Quantum free energy of a well with a radial quartic term at T = 1

With ħ and Boltzmann's constant 1, H = (p_x² + p_y²)/2 + V on the whole plane, and V = (1/2)x² + (9/2)y² + (1/4)(x² + y²)². Bound F = −T ln Z, where Z = tr e^(−H/T).

Bounds are rounded outwards (lower ones down, upper ones up), and the gaps between them come from the printed numbers, unless stated otherwise.

Expanded, V = (1/4)x⁴ + (1/2)x²y² + (1/4)y⁴ + (1/2)x² + (9/2)y².

Take a Gaussian state centred at 0 with covariances [1/2, 0; 0, 1/6] in position and [5/4, 0; 0, 7/4] in momentum. By Wick, ⟨x⁴⟩ = 3/4, ⟨x²y²⟩ = 1/12, ⟨y⁴⟩ = 1/12, ⟨x²⟩ = 1/2 and ⟨y²⟩ = 1/6, so ⟨H⟩ = 3/2 + 3/16 + 1/24 + 1/48 + 1/4 + 3/4 = 11/4. The covariances' product has eigenvalues (n + ½)² = 7/24, 5/8, and those Bose occupations give the entropy S = Σ[(n + 1)ln(n + 1) − n ln n] ≈ 0.85807. Any state has ⟨H⟩ − TS ≥ F (Gibbs–Bogoliubov), so F ≤ 1.8920.

Oscillator states |n,m⟩ of frequencies 3/2 and 3 have ⟨H⟩ = (1/6)n² + (1/9)nm + (1/24)m² + (47/36)n + (223/72)m + 313/144, whose lowest values are 2.174, 3.646, 5.313, 5.451, 6.896, 7.590. By Peierls's inequality their Boltzmann factors sum to at most Z, so all those with n, m ≤ 17 together give F ≤ 1.8901.

From below, V = (5/6)x² + (29/6)y² − 1/9 + P with P = (1/4)(x² + y² − 2/3)² ≥ 0. Dropping P lowers every level, and leaves a harmonic well with floor −1/9 and ω² = 5/3, 29/3. The floor plus Σ T ln(2 sinh(ω/2T)), about −0.1111 + 0.3239 + 1.5089, gives F ≥ 1.7217.

Golden–Thompson, tr e^(A+B) ≤ tr e^A e^B, puts F above its classical value: Z ≤ (T/2π) ∫e^(−V/T). The first factor is 0.159155, and interval arithmetic puts the integral at most 1.5658, so F ≥ 1.3894.

Jensen's inequality for paths about their centroid (Feynman–Hibbs) smears V with variance 1/(12T) = 1/12 into (1/4)x⁴ + (1/2)x²y² + (1/4)y⁴ + (2/3)x² + (14/3)y² + 31/72. The same formula then bounds Z from below, with an integral of at least 0.93164, so F ≤ 1.9087.

Another split, picked for its gap in a larger basis, is V = 3x² + 7y² − 25/4 + P with P = (1/4)(x² + y² − 5)². Now keep P, and let Π project on the harmonic well's states of few quanta. The levels of ΠHΠ bound F from above. Replacing P by the smaller PΠ(ΠPΠ)⁻¹ΠP (Bazley–Fox) bounds it from below, and changes only finitely many harmonic levels, so the rest sum exactly. Gaps are relative to the estimated mean energy above V's minimum, Δ ≈ 2.71.
quanta | states | F ≥ | F ≤ | gap/Δ | time
1 | 3 | 0.811 | 2.088 | 47% | <0.01 s
2 | 6 | 1.684 | 1.947 | 9.7% | <0.01 s
4 | 15 | 1.8724 | 1.8795 | 0.26% | <0.01 s
6 | 28 | 1.87515 | 1.87531 | 0.0059% | <0.01 s
8 | 45 | 1.875174 | 1.875198 | 0.00089% | <0.01 s
12 | 91 | 1.8751764 | 1.8751767 | 1.1×10⁻⁵% | 0.02 s
With 15 states the first levels lie in [2.1689, 2.1690], [3.61, 3.63], [5.298, 5.304], [5.323, 5.334], [6.837, 6.844], [6.96, 7.67]. With the first split, 45 states would leave an unrounded gap of 0.011% of Δ. That split's harmonic bound beats the first row's lower bound.

These are the bounds on F over a range of temperatures, with each simple method's parameters chosen anew.
T | harmonic: F ≥ | classical: F ≥ | 91 states | Gaussian: F ≤ | Peierls: F ≤ | Hibbs: F ≤
2 | 0.218 | 0.247 | [0.527, 0.528] | 0.578 | 0.558 | 0.533
1 | 1.721 | 1.389 | [1.875, 1.876] | 1.892 | 1.891 | 1.909
1/2 | 2.044 | 1.340 | [2.140, 2.141] | 2.148 | 2.147 | 2.330
1/4 | 2.089 | 0.998 | [2.168, 2.169] | 2.174 | 2.173 | 2.989